Choosing operators to bound an observable: one C–C π bond and one C–O π bond of methyl vinyl ketone with its H6–C1–C2–C3 dihedral at 65°

Methyl vinyl ketone (C₄H₆O, SMILES C=CC(C)=O, with its heavy atoms numbered from the left), turned about its C1–C2 bond so that the dihedral H6–C1–C2–C3 is 65° (from 0°). Bond lengths in Å: C1–C2 1.33; C3–O 1.21. We keep 4 electrons in 4 localized RHF/6-31G* orbitals, and freeze the other 34. Filled in the mean field: 1 = π(C3–O), 2 = π(C1–C2). Empty: 3 = π*(C1–C2), 4 = π*(C3–O).

Let a_p and b_p remove an up and a down electron from orbital p, and E_pq = a_p†a_q + b_p†b_q. Then H = Σ h_pq E_pq + ½ Σ (pq|rs) (E_pq E_rs − δ_qr E_ps) is defined by these rounded integrals, with h_pq = h_qp and (pq|rs) = (qp|rs) = (rs|pq). Any others are set to zero. That can drop small repulsion integrals, apart from their mean field, which we add to h. With that and the rounding, this H is only a model of the active space. Energies are in millihartree.
h11 = −1544, h22 = −1286, h33 = −989, h44 = −1103, h12 = −67, h13 = −20, h14 = 46, h23 = 69, h24 = −38, h34 = 71
(11|11) = 594, (11|22) = 232, (11|33) = 219, (11|44) = 504, (22|22) = 437, (22|33) = 449, (22|44) = 278, (33|33) = 502, (33|44) = 255, (44|44) = 546
(12|12) = 8, (13|13) = 8, (14|14) = 139, (23|23) = 127, (24|24) = 26, (34|34) = 11
(11|12) = 16, (11|13) = 40, (11|14) = −102, (11|23) = −22, (11|24) = 47, (11|34) = −20, (22|12) = −10, (22|13) = −16, (22|14) = 34, (22|23) = −23, (22|24) = −39, (22|34) = 23, (33|12) = −18, (33|13) = −25, (33|14) = 25, (33|23) = 21, (33|24) = −47, (33|34) = 18, (44|12) = 30, (44|13) = 25, (44|14) = 15, (44|23) = −47, (44|24) = 57, (44|34) = −3
(12|13) = 3, (12|14) = 17, (12|23) = −13, (12|24) = 11, (13|14) = −17, (13|23) = −14, (13|24) = 6, (14|23) = −13, (14|24) = 10, (14|34) = 16, (23|24) = 3, (23|34) = −28, (24|34) = −9

E₀ is the lowest energy of this finite-basis H for 4 electrons with total spin 0. ⟨H⟩ is linear in the moments γ_pq = ⟨E_pq⟩ and Γ(pq|rs) = ⟨E_pq E_rs⟩ − δ_qr γ_ps, the spin-free one- and two-electron reduced density matrices (RDMs). As H is real, we can take the state to be real, with γ_pq = γ_qp and Γ(pq|rs) = Γ(rs|pq) = Γ(qp|sr). Minimizing ⟨H⟩ over all values of the moments that meet a chosen set of necessary conditions is a semidefinite program, and gives a lower bound (the variational 2-RDM method, or bootstrap).

Our operators are the excitations E_pq, the triplet excitations M_pq = √6 b_p†a_q, the singlet pairs S_pq = b_q a_p + b_p a_q, the triplet pairs T_pq = √6 a_q a_p, the hole pairs S† and T†, and c_p = √2 a_p and c†. The square roots only clear fractions. Averaging a state over all directions of its spin leaves γ and Γ unchanged, so we always do so, for trial states too. Then γ and Γ determine the averages of our operators' products. Normal ordering gives
⟨E_pq†E_rs⟩ = δ_pr γ_qs + Γ(qp|rs)
⟨M_pq†M_rs⟩ = 3δ_pr γ_qs − Γ(qp|rs) − 2Γ(qs|rp)
⟨S_pq†S_rs⟩ = Γ(pr|qs) + Γ(ps|qr)

The N-representability conditions that we impose are:
- Sum rules, two for the number of electrons and one for the total spin: Σ γ_pp = 4, Σ_r Γ(pq|rr) = 3γ_pq and Σ_r Γ(pr|rq) = 0.
- Box bounds: 0 ≤ γ_pp ≤ 2, 0 ≤ Γ(pp|qq) ≤ 4, and any other γ is within ±1 and Γ within ±2.
- ⟨A†A⟩ ≥ 0 for each single operator A above.
- The square O†O has ⟨O†O⟩ ≥ 0 for every real combination O of the operators in a chosen basis, so that their moment matrix ⟨A†B⟩ is positive semidefinite. It has a block for each type of operator, and the constant 1 counts as type E. Complete blocks give the P (S, T), Q (S†, T†) and G (E, M) conditions.

This H is small enough to diagonalize, so we do that first. To make a trial state, we take the main kets of the exact lowest state, and optimize and round their amplitudes. This trial state, which we don't normalize, gives an upper bound. In its kets, pq creates the singlet pair a_p†b_q† + a_q†b_p†, and pp creates a_p†b_p†.
ψ = 200|11 22⟩ − 43|11 33⟩ − 31|22 44⟩ − 8|12 33⟩ + 8|22 34⟩ + 7|14 22⟩ + 7|33 44⟩ + 6|11 23⟩ − 5|13 24⟩ − 4|11 24⟩ − 4|13 22⟩ + 3|11 34⟩ − 3|11 44⟩ − 3|22 33⟩ − 2|14 33⟩ − 2|23 44⟩ + 2|24 33⟩
Its energy is U ≈ −3769.902, and its correlation energy, counted from its first ket, is 53. The orbitals hold 1.94, 1.90, 0.10 and 0.06 electrons. By the gap we mean U minus the lower bound, and by a gain or loss a rise or fall of the lower bound. We also solve with complete blocks beforehand, and use that bound and E₀ to judge our progress and decide when to stop.

We want to bound X = γ33 in the lowest state with this number and spin. It is the number of electrons in orbital 3, and is 0.103 in ψ. That lowest state has ⟨H⟩ ≤ U, so we add that to the conditions, and find the least and the greatest X that they allow. We start from 16 operators, and add 8 by a greedy search for the energy's bound. That gives this basis:
Complete blocks: S†, T†
Block E: E13, E14, E23, E24, E32, E33, E34, E44

We first find the interval that complete blocks allow, so that we can stop if ours gets nearly as narrow. At each step we look for single operators or groups of up to three that would rule out the solution at either end, and shortlist them by cheap estimates that use ψ. We try each candidate by solving for both ends again, and keep the one that narrows the interval most per operator. Those that we show or work through are picked afterwards: the winner, the best for each end and for the energy, and a sample that favours the better ones. We give each with the lowest eigenvalue that its block would have at each end's solution, and with what it would gain for the energy's own lower bound. The ends are rounded outwards, and their rises and falls follow from the rounded ends. Choices are made before rounding, and ties or very near ties are broken arbitrarily. Gains, losses and computed bounds follow from the rounded gaps, so a very small gain or loss shows as zero. Moments, matrix entries, weights and other diagnostics are each rounded from unrounded values, so they can disagree in the last digits, or show as zero when small. Numbers are computed in floating point unless they are called proved. Proved bounds are also rounded outwards, and the proof rounds U up. By the minimizer we mean the optimal moments, taken near their analytic centre if they aren't unique.

Step 1. Now 0.001 ≤ X ≤ 0.658, and the gap is 43.1. We try 17 candidates, and show 10.
The solution with the greatest X has Γ(33|44) = 0.34 (0.01 in ψ) and Γ(14|24) = 0.28 (0.00 in ψ; coefficient 20 in ⟨H⟩, counting every term with this moment). For A = E24, B = E44, C = E33 and D = E41,
⟨A†A⟩ = γ44 + Γ(24|42) = 0.14
⟨A†B⟩ = Γ(24|44) = −0.096, ⟨B†B⟩ = γ44 + Γ(44|44) = 0.31
⟨A†C⟩ = Γ(24|33) = 0.10, ⟨B†C⟩ = Γ(33|44) = 0.34, ⟨C†C⟩ = γ33 + Γ(33|33) = 0.89
⟨A†D⟩ = Γ(14|24) = 0.28, ⟨B†D⟩ = γ14 + Γ(14|44) = 0.37, ⟨C†D⟩ = Γ(14|33) = −0.03, ⟨D†D⟩ = γ11 + Γ(14|41) = 1.55
So O = A + 0.9B − 0.4C − 0.4D has ⟨O†O⟩ = −0.22, against 0.40 in ψ.
add | eigenvalue at the least X | at the greatest | rise of the least X | fall of the greatest | gain for the energy
E11 | −0.00024 | −0.23 | 0.000 | 0.076 | 3.0
E11, E22 | −0.00065 | −0.47 | 0.000 | 0.255 | 11.2
E21 | −0.0025 | −0.031 | 0.001 | 0.002 | 0.2
E31 | −0.037 | −0.083 | 0.003 | 0.032 | 1.6
E41 | −0.022 | −0.25 | 0.002 | 0.072 | 7.5
E41, E42 | −0.022 | −0.42 | 0.003 | 0.090 | 9.2
E42 | −0.0047 | −0.19 | 0.001 | 0.035 | 1.5
E43 | −1.9 | −0.14 | 0.012 | 0.044 | 8.3
S11, S33 | −0.065 | 0.43 | 0.002 | 0.000 | 0.0
S33, S44 | −3.7 | −0.33 | 0.006 | 0.002 | 2.3
We keep E11 and E22.

Step 2. Now 0.001 ≤ X ≤ 0.403, and the gap is 31.9. We try 13 candidates, and show 9.
The solution with the greatest X has Γ(14|14) = −0.44 (−0.30 in ψ; coefficient 139 in ⟨H⟩), Γ(14|34) = −0.23 (0.00 in ψ; coefficient 32 in ⟨H⟩), Γ(14|41) = −0.047 (0.00 in ψ; coefficient 139 in ⟨H⟩), γ11 = 1.85, γ44 = 0.128, Γ(14|43) = −0.019 and Γ(34|43) = 0.00. For O = E14 + 0.5 E34 + 0.3 E41,
⟨O†O⟩ = [γ44 + Γ(14|41)] + 0.25[γ44 + Γ(34|43)] + 0.09[γ11 + Γ(14|41)] + Γ(14|43) + 0.6Γ(14|14) + 0.3Γ(14|34) = 0.081 + 0.032 + 0.162 − 0.019 − 0.264 − 0.069 = −0.077, against 0.067 in ψ.
add | at the least | at the greatest | rise | fall | energy
E12 | −0.00016 | −0.018 | 0.000 | 0.006 | 0.6
E31 | −0.037 | −0.039 | 0.004 | 0.011 | 3.4
E41 | −0.023 | −0.14 | 0.003 | 0.067 | 12.0
E42 | −0.0050 | −0.063 | 0.001 | 0.020 | 3.6
E43 | −1.9 | −0.37 | 0.013 | 0.033 | 10.7
S11, S33 | −0.065 | 0.62 | 0.003 | 0.000 | 0.0
S22, S33, S44 | −3.7 | −0.77 | 0.007 | 0.003 | 6.5
S24, S44 | 0.037 | −0.062 | 0.000 | 0.004 | 0.0
S33, S44 | −3.7 | −0.57 | 0.007 | 0.001 | 5.5
We keep E41, which moves an electron from π(C3–O) to π*(C3–O).

Step 3. Now 0.004 ≤ X ≤ 0.336, and the gap is 19.86. We try 11 candidates, and show 8.
The solution with the least X has Γ(34|34) = −1.91 (0.01 in ψ; coefficient 11 in ⟨H⟩), γ33 = 0.00, γ44 = 0.04 and Γ(34|43) = 0.00. For O = E34 + E43,
⟨O†O⟩ = [γ44 + Γ(34|43)] + [γ33 + Γ(34|43)] + 2Γ(34|34) = 0.04 + 0.00 − 3.82 = −3.78, against 0.18 in ψ.
add | at the least | at the greatest | rise | fall | energy
E12 | −0.00014 | −0.016 | 0.000 | 0.004 | 0.74
E21 | −0.0059 | −0.044 | 0.000 | 0.017 | 0.78
E31 | −0.035 | −0.021 | 0.004 | 0.010 | 0.62
E43 | −1.9 | −0.76 | 0.026 | 0.048 | 9.38
M13, M31 | −0.087 | 0.17 | 0.003 | 0.000 | 0.00
S11, S33 | −0.063 | 0.55 | 0.003 | 0.000 | 0.00
S24, S44 | 0.033 | −0.079 | 0.000 | 0.008 | 0.00
S33, S44 | −3.8 | −1.4 | 0.017 | 0.007 | 5.53
We keep E43, which moves an electron from π*(C1–C2) to π*(C3–O).

Step 4. Now 0.030 ≤ X ≤ 0.288, and the gap is 10.48. We try 11 candidates, and show 6.
The solution with the greatest X has Γ(24|24) = −0.26 (−0.03 in ψ; coefficient 26 in ⟨H⟩). For A = E24, B = E13 and C = E42,
⟨A†A⟩ = γ44 + Γ(24|42) = 0.0422
⟨A†B⟩ = Γ(13|42) = 0.014, ⟨B†B⟩ = γ33 + Γ(13|31) = 0.084
⟨A†C⟩ = Γ(24|24) = −0.256, ⟨B†C⟩ = Γ(13|24) = −0.249, ⟨C†C⟩ = γ22 + Γ(24|42) = 1.70
So O = A + 0.4B + 0.2C has ⟨O†O⟩ = −0.0074, against 0.064 in ψ.
add | at the least | at the greatest | rise | fall | energy
E12 | −0.0023 | −0.025 | 0.000 | 0.004 | 0.09
E21 | −0.0027 | −0.022 | 0.001 | 0.018 | 0.72
E31 | −0.021 | −0.030 | 0.003 | 0.017 | 1.44
E42 | −0.028 | −0.062 | 0.005 | 0.030 | 2.45
M13, M34 | 0.052 | −0.11 | 0.000 | 0.005 | 0.07
M14, M32, M41 | −0.026 | −0.028 | 0.001 | 0.001 | 0.36
We keep E42, which moves an electron from π(C1–C2) to π*(C3–O).

Step 5. Now 0.035 ≤ X ≤ 0.258, and the gap is 8.03. We try 10 candidates, and show 8.
The solution with the least X has γ44 = 0.052 (0.056 in ψ) and Γ(13|24) = −0.16 (−0.09 in ψ; coefficient 12 in ⟨H⟩). For A = M14, B = M41 and C = M32,
⟨A†A⟩ = 3γ44 − 2Γ(11|44) − Γ(14|41) = 0.135
⟨A†B⟩ = −3Γ(14|14) = 0.916, ⟨B†B⟩ = 3γ11 − 2Γ(11|44) − Γ(14|41) = 5.82
⟨A†C⟩ = −2Γ(13|24) − Γ(14|23) = 0.26, ⟨B†C⟩ = −2Γ(12|34) − Γ(14|32) = 0.01, ⟨C†C⟩ = 3γ22 − 2Γ(22|33) − Γ(23|32) = 5.87
So O = A − 0.16B − 0.04C has ⟨O†O⟩ = −0.020, against 0.012 in ψ.
add | at the least | at the greatest | rise | fall | energy
E12 | −0.00075 | −0.025 | 0.001 | 0.008 | 0.18
E21 | −0.0011 | −0.025 | 0.001 | 0.019 | 0.56
E31 | −0.0089 | −0.019 | 0.003 | 0.014 | 0.91
M13, M34 | 0.069 | −0.085 | 0.000 | 0.005 | 0.00
M14, M32, M41 | −0.020 | −0.012 | 0.001 | 0.001 | 0.15
M23, M32, M41 | −0.022 | 0.014 | 0.002 | 0.000 | 0.14
S11, S44 | −0.018 | −0.041 | 0.001 | 0.005 | 0.24
S12, S22, S33 | −0.023 | −0.069 | 0.002 | 0.008 | 0.56
We keep E21, which moves an electron from π(C3–O) to π(C1–C2).

Step 6. Now 0.036 ≤ X ≤ 0.239, and the gap is 7.47. We try 10 candidates, and show 6.
The solution with the greatest X has Γ(24|34) = 0.04 (0.00 in ψ; coefficient −18 in ⟨H⟩) and Γ(13|24) = −0.18 (−0.09 in ψ; coefficient 12 in ⟨H⟩). For A = E24, B = E43, C = E31 and D = E42,
⟨A†A⟩ = γ44 + Γ(24|42) = 0.0311
⟨A†B⟩ = Γ(24|34) = 0.0420, ⟨B†B⟩ = γ33 + Γ(34|43) = 0.232
⟨A†C⟩ = Γ(13|24) = −0.1753, ⟨B†C⟩ = Γ(13|43) = −0.036, ⟨C†C⟩ = γ11 + Γ(13|31) = 1.74
⟨A†D⟩ = Γ(24|24) = −0.123, ⟨B†D⟩ = γ23 + Γ(24|43) = 0.049, ⟨C†D⟩ = Γ(13|42) = 0.01, ⟨D†D⟩ = γ22 + Γ(24|42) = 1.74
So O = A − 0.2B + 0.1C + 0.08D has ⟨O†O⟩ = −0.0026, against 0.020 in ψ.
add | at the least | at the greatest | rise | fall | energy
E12 | −0.0020 | −0.020 | 0.000 | 0.007 | 0.42
E31 | −0.0087 | −0.023 | 0.002 | 0.014 | 1.04
M14, M24, M41 | −0.020 | −0.021 | 0.001 | 0.002 | 0.47
M14, M32, M41 | −0.021 | −0.020 | 0.000 | 0.001 | 0.26
M21, M22 | −0.0066 | −0.048 | 0.000 | 0.005 | 0.44
M21, M22, M34 | −0.0083 | −0.073 | 0.001 | 0.008 | 0.75
We keep E31, which moves an electron from π(C3–O) to π*(C1–C2).

Step 7. Now 0.038 ≤ X ≤ 0.225, and the gap is 6.43. We try 5 candidates.
The solution with the greatest X has Γ(14|14) = −0.332 (−0.300 in ψ; coefficient 139 in ⟨H⟩) and Γ(11|44) = 0.022 (0.008 in ψ). For A = M14, B = M41 and C = M32,
⟨A†A⟩ = 3γ44 − 2Γ(11|44) − Γ(14|41) = 0.153
⟨A†B⟩ = −3Γ(14|14) = 0.997, ⟨B†B⟩ = 3γ11 − 2Γ(11|44) − Γ(14|41) = 5.72
⟨A†C⟩ = −2Γ(13|24) − Γ(14|23) = 0.29, ⟨B†C⟩ = −2Γ(12|34) − Γ(14|32) = 0.11, ⟨C†C⟩ = 3γ22 − 2Γ(22|33) − Γ(23|32) = 5.27
So O = A − 0.2B − 0.05C has ⟨O†O⟩ = −0.031, against 0.026 in ψ.
add | at the least | at the greatest | rise | fall | energy
E12 | −0.0010 | −0.018 | 0.000 | 0.005 | 0.32
M14, M32, M41 | −0.028 | −0.033 | 0.002 | 0.004 | 0.57
S11, S23, S44 | −0.042 | −0.10 | 0.002 | 0.009 | 0.85
S11, S44 | −0.032 | −0.042 | 0.002 | 0.005 | 0.64
S22, S33 | −0.018 | −0.028 | 0.001 | 0.002 | 0.23
We keep E12, which moves an electron from π(C1–C2) to π(C3–O).

Step 8. Now 0.038 ≤ X ≤ 0.220, and the gap is 6.11. We try 15 candidates, and show 7.
The solution with the least X has Γ(11|11) = 1.946 (1.930 in ψ). For A = M11 and B = M14,
⟨A†A⟩ = 3γ11 − 3Γ(11|11) = 0
⟨A†B⟩ = 3γ14 − 3Γ(11|14) = −0.044, ⟨B†B⟩ = 3γ44 − 2Γ(11|44) − Γ(14|41) = 0.13
So O = A + 0.3B has ⟨O†O⟩ = −0.015, against 0.015 in ψ.
add | at the least | at the greatest | rise | fall | energy
M11, M14 | −0.014 | −0.011 | 0.002 | 0.001 | 0.18
M11, M21, M22 | −0.020 | −0.058 | 0.004 | 0.014 | 1.18
M14, M32, M41 | −0.030 | −0.048 | 0.003 | 0.008 | 0.77
M14, M41 | −0.019 | −0.034 | 0.001 | 0.004 | 0.38
M23, M32, M34 | −0.013 | −0.050 | 0.001 | 0.003 | 0.13
S11, S44 | −0.032 | −0.054 | 0.003 | 0.008 | 0.70
S22, S33, S44 | −0.031 | −0.14 | 0.001 | 0.004 | 0.22
We keep M11, M21 and M22.

Step 9. Now 0.042 ≤ X ≤ 0.206, and the gap is 4.93. We try 19 candidates, and show 7.
The solution with the greatest X has Γ(23|23) = −0.56 (−0.41 in ψ; coefficient 127 in ⟨H⟩). For A = M23, B = M32 and C = M14,
⟨A†A⟩ = 3γ33 − 2Γ(22|33) − Γ(23|32) = 0.537
⟨A†B⟩ = −3Γ(23|23) = 1.682, ⟨B†B⟩ = 3γ22 − 2Γ(22|33) − Γ(23|32) = 5.332
⟨A†C⟩ = −2Γ(12|34) − Γ(14|32) = 0.062, ⟨B†C⟩ = −2Γ(13|24) − Γ(14|23) = 0.342, ⟨C†C⟩ = 3γ44 − 2Γ(11|44) − Γ(14|41) = 0.16
So O = A − 0.34B + 0.3C has ⟨O†O⟩ = −0.0085, against 0.12 in ψ.
add | at the least | at the greatest | rise | fall | energy
M12 | −0.0036 | −0.00017 | 0.000 | 0.000 | 0.00
M14, M23, M32 | −0.030 | −0.047 | 0.003 | 0.010 | 0.84
M23 | −0.0036 | −0.011 | 0.000 | 0.002 | 0.10
M33 | −0.010 | −0.0080 | 0.001 | 0.002 | 0.26
M41 | −0.0072 | −0.0063 | 0.001 | 0.003 | 0.20
M42 | −0.00021 | −0.000016 | 0.000 | 0.000 | 0.00
M44 | −0.0077 | −0.0084 | 0.001 | 0.002 | 0.26
We keep M14, M23 and M32.

Step 10. Now 0.045 ≤ X ≤ 0.196, and the gap is 4.09. We try 17 candidates, and show 7.
The solution with the greatest X has Γ(44|44) = 0.035 (0.047 in ψ), Γ(14|14) = −0.313 (−0.300 in ψ; coefficient 139 in ⟨H⟩) and Γ(11|11) = 1.91. For O = S44 + 0.2 S11,
⟨O†O⟩ = 2Γ(44|44) + 0.08Γ(11|11) + 0.8Γ(14|14) = 0.070 + 0.153 − 0.250 = −0.027, against 0.0088 in ψ.
add | at the least | at the greatest | rise | fall | energy
M12 | −0.0054 | −0.00073 | 0.001 | 0.000 | 0.03
M24 | −0.0073 | −0.044 | 0.001 | 0.002 | 0.12
M24, M31, M41 | −0.075 | −0.081 | 0.006 | 0.010 | 0.74
M33 | −0.0010 | −0.00022 | 0.001 | 0.000 | 0.01
M41 | −0.056 | −0.030 | 0.003 | 0.002 | 0.24
M43 | −0.0016 | −0.0015 | 0.001 | 0.000 | 0.04
S11, S44 | −0.0067 | −0.031 | 0.001 | 0.003 | 0.16
We keep M24, M31 and M41.

We have added 17 operators. We stop here to keep the program small. A greedy search for the energy's bound, in which we allow larger groups, would have added E11, E12, E21, E22, E31, E41, E42, E43, M11, M14, M21, M22, M23, M31, M32, M34 and M41 instead.
basis | least X | greatest X | energy's gap
chosen for X | 0.051 | 0.186 | 3.35
chosen for the energy | 0.050 | 0.188 | 3.45
complete | 0.059 | 0.158 | 1.851

For a proof, we bound H + fX from below with our basis, where 1/|f| is about the multiplier of the energy condition at each end. The certificates, rounded to rational numbers and verified in exact arithmetic, prove that in every state with this number and spin:
⟨H⟩ + 140X ≥ −3762.75, so ⟨H⟩ ≤ −3769.90 gives X ≥ 0.051.
⟨H⟩ − 77X ≥ −3784.18, so ⟨H⟩ ≤ −3769.90 gives X ≤ 0.186.
So we have proved 0.051 ≤ X ≤ 0.186 in the lowest state of this H with this number and spin. The exact state from our earlier diagonalization has X ≈ 0.103.